Moment hierarchy for the mixed-spin (3/2, 5/2) Heisenberg model on the two-sublattice hyperhoneycomb lattice, J = (1, 0.3)

Spins 3/2 (A sites) and 5/2 (B sites) sit on the infinite hyperhoneycomb lattice (the three-coordinated net (10,3)-b). Its 3D cell has four sites (A1, A2, B1, B2), and B1(0,1,0) is B1 shifted by (0,1,0) cells. Each cell's six bonds form two symmetry classes:
class 1, J₁ = 1: A1–B2, A2–B1 (making dimers)
class 2, J₂ = 0.3: A1–B1, A1–B1(0,1,0), A2–B2(0,0,−1), A2–B2(1,0,−1) (making chains)
H = Σ J Sᵢ·Sⱼ counts each bond once, with ħ = 1. Bound the ground-state energy per site, e.

Bounds and proved ranges are rounded outwards (lower ends down, upper ends up). Gaps and percentages come from the printed numbers.

Let c₁, c₂ be the means of ⟨S·S⟩ over each class. Then e = 0.5 c₁ + 0.3 c₂. Squares give a first bound. Their four-spin terms cancel by S×S = iS, and an unbonded pair is given its extreme S·S.
Let S be A1's spin, and L₁ the spin of B2 and L₂ the sum over B1, B1(0,1,0). For U = −4.7 S − 1.5 L₁ − 0.4 L₂ + iS×(L₁ + 0.3 L₂) and V = 7 + S·(L₁ + 0.3 L₂),
  0 ≤ U†·U + V² = 131.8375 + 33.5 S·L₁ + 10.45 S·L₂ + 6L₁² + 3.45 L₁·L₂ + 0.4975 L₂².
On average S·L₁ = c₁, S·L₂ = 2c₂, L₁² = 8.75, L₁·L₂ ≤ 12.5 and L₂² ≤ 30, so 33.5 c₁ + 20.9 c₂ ≥ −242.3875.
Multiplying by 0.01435 gives e ≥ −3.47827 + R, with the remainder R = 0.01928 c₁ + 0.00009 c₂ (rounded away from zero). Since c₁ ≥ −21/4 and c₂ ≥ −21/4, R ≥ −0.1017. So e ≥ −3.5800.

Any state bounds e from above. These repeat a unit along the given cell vectors, perhaps with commuting or disjoint gates on top, so that interval arithmetic can evaluate them on the infinite lattice.
optimized unit | repeated by | e ≤
four unentangled spins | (1,0,0) (0,1,0) (0,0,1) | −3 + 10⁻⁶
four spins with 6 commuting gates exp(−iθSᶻSᶻ), one a bond, in local axes | (1,0,0) (0,1,0) (0,0,1) | −3.3759
two 6-site clusters | (1,2,−1) (1,0,0) (0,1,1) | −3.3932
two 6-site clusters joined by five 2-site gates | (1,2,−1) (1,0,0) (0,1,1) | −3.4245

The matrix ⟨P†Q⟩ over any list of operators is positive semidefinite in every state. A ground state averaged over symmetries keeps its energy, so entries can be equated under translations and 8 point operations, and many vanish or coincide by spin symmetries and time reversal. Optimizing over the remaining entries, or moments, is a semidefinite program, whose dual certificate is verified in interval arithmetic. Lists are centred on A1 and B1, with 1 included, and reach is the sum of an operator's sites' distances from the centre, in bonds. For example, with A1, B2, B1 as sites 0 to 2, the matrix's real part, summed over components, includes
P \ Q | S₀ | S₁ | S₂ | iS₀×S₁ | iS₀×S₂
S₀ | 15/4 | c₁ | c₂ | −c₁ | −c₂
S₁ | c₁ | 35/4 | ⟨S₁·S₂⟩ | c₁ | 0
S₂ | c₂ | ⟨S₁·S₂⟩ | 35/4 | 0 | c₂
iS₀×S₁ | −c₁ | c₁ | 0 | 525/16 − c₁ − ⟨(S₀·S₁)²⟩ | (15/4)⟨S₁·S₂⟩ − Re⟨(S₀·S₁)(S₀·S₂)⟩
iS₀×S₂ | −c₂ | 0 | c₂ | (15/4)⟨S₁·S₂⟩ − Re⟨(S₀·S₁)(S₀·S₂)⟩ | 525/16 − c₂ − ⟨(S₀·S₂)²⟩

rung | operators added (how many at each centre) | moments | e ≥ | relative gap to −3.4245 | uncertified c₁, c₂ | seconds
1 | Sᵢ to reach 1 (4+4) | 6 | −4.5826 | 34% | −5.73, −5.73 | <0.1
2 | Sᵢ to reach 5 (84+84) | 204 | −4.5826 | 34% | −5.73, −5.73 | 0.1
3 | Sᵢ·Sⱼ on bonds to reach 5 (21+21) | 266 | −4.5826 | 34% | −5.73, −5.73 | 0.1
4 | Sᵢ×Sⱼ on bonds to reach 5 (21+21) | 378 | −3.5170 | 2.7% | −4.88, −3.59 | 0.3
5 | rank-2 SᵢSⱼ on bonds to reach 5 (21+21) | 378 | −3.5170 | 2.7% | −4.88, −3.59 | 0.2
6 | products of spins two steps apart to reach 2 (27+27) | 606 | −3.4724 | 1.4% | −4.82, −3.54 | 0.5
7 | three-spin products to reach 3 (36+36) | 1267 | −3.4650 | 1.2% | −4.81, −3.54 | 1
8 | Sᵢ to reach 7 (217+217); Sᵢ·Sⱼ on bonds to reach 7 (45+45); Sᵢ×Sⱼ on bonds to reach 9 (93+93); rank-2 SᵢSⱼ on bonds to reach 7 (45+45); products of spins two steps apart to reach 6 (162+162); three-spin products to reach 6 (96+96) | 6814 | −3.4608 | 1.1% | −4.81, −3.53 | 130
Rank 2 is the symmetric traceless part of the tensor product, and pairs two steps apart get all three products. Three-spin products live on connected triples, as Sᵢ(Sⱼ·Sₖ) and Sᵢ·(Sⱼ×Sₖ). The levels of a bond require c₁ ≥ −5.25, but rungs 1, 2 and 3 have −5.73, −5.73 and −5.73. Rung 4 has −4.88.

Starting from rung 7's −3.4650, each group of operators is either dropped or extended by one shell, and the extensions' gains were used to choose rung 8:
operators | e ≥ if dropped | next reach (how many) | moments | e ≥ if extended
Sᵢ | −3.4916 | 6 (140+140) | 1772 | −3.4648
Sᵢ·Sⱼ on bonds | −3.4685 | 7 (45+45) | 1420 | −3.4650
Sᵢ×Sⱼ on bonds | −3.5471 | 7 (45+45) | 1569 | −3.4639
rank-2 SᵢSⱼ on bonds | −3.4650 | 7 (45+45) | 1722 | −3.4650
products of spins two steps apart | −3.4722 | 4 (72+72) | 1684 | −3.4637
three-spin products | −3.4724 | 5 (48+48) | 1534 | −3.4645
Dropping Sᵢ×Sⱼ on bonds costs most, 0.0821 or 203% of that rung's gap. Of the extensions that were run, that of products of spins two steps apart gains most, 0.0013 or 3.2% of that rung's gap.

Rung 8 raises the −3.5800 worked out above to −3.4608, with a separate certificate that isn't printed. So −3.4608 ≤ e ≤ −3.4245, which is 0.4245 to 0.4608 below the unentangled state's −3. Quantum Monte Carlo on 1024 sites at temperature 1/20 gives an uncertified −3.4509 ± 0.0007, 27% of the way from the lower bound to the upper. Minimizing and maximizing a mean under rung 7 and e ≤ −3.4245 bounds it too.
symmetry-averaged mean | rung 8, uncertified | best trial state | proved range
c₁ | −4.806 | −4.801 | −5.035 to −4.498
c₂ | −3.525 | −3.414 | −3.918 to −3.024
S·S on A1–A2 (2 steps) | 1.836 | not run | 1.509 to 2.075
S·S on A1–A1(0,1,0) (2 steps) | 1.705 | not run | 1.123 to 2.056
S·S on A1–B2(1,0,0) (3 steps) | −2.975 | not run | −3.626 to −2.061
S·S on A1–B2(0,1,0) (3 steps) | −2.988 | not run | −3.625 to −2.049
S·S on A1–A1(1,0,0) (4 steps) | 1.654 | not run | not run

At other values of J₂, rung 7 and a state with commuting gates, its repeating unit and angles chosen afresh for each row, give these bounds, beside the rung's uncertified means:
J₂ | e ≥ | e ≤ | relative gap | c₁ | c₂ | S·S on A1–A2
−0.3 | −3.4173 | −3.3278 | 2.7% | −4.92 | 3.19 | −1.86
−0.1 | −2.8357 | −2.6899 | 5.4% | −5.17 | 2.48 | −1.30
0.1 | −2.8315 | −2.6962 | 5.0% | −5.14 | −2.61 | 1.33
0.5 | −4.2095 | −4.1222 | 2.1% | −4.56 | −3.86 | 1.98
0.7 | −4.9998 | −4.9042 | 1.9% | −4.37 | −4.02 | 2.02
1.1 | −6.6451 | −6.5214 | 1.9% | −4.09 | −4.18 | 2.01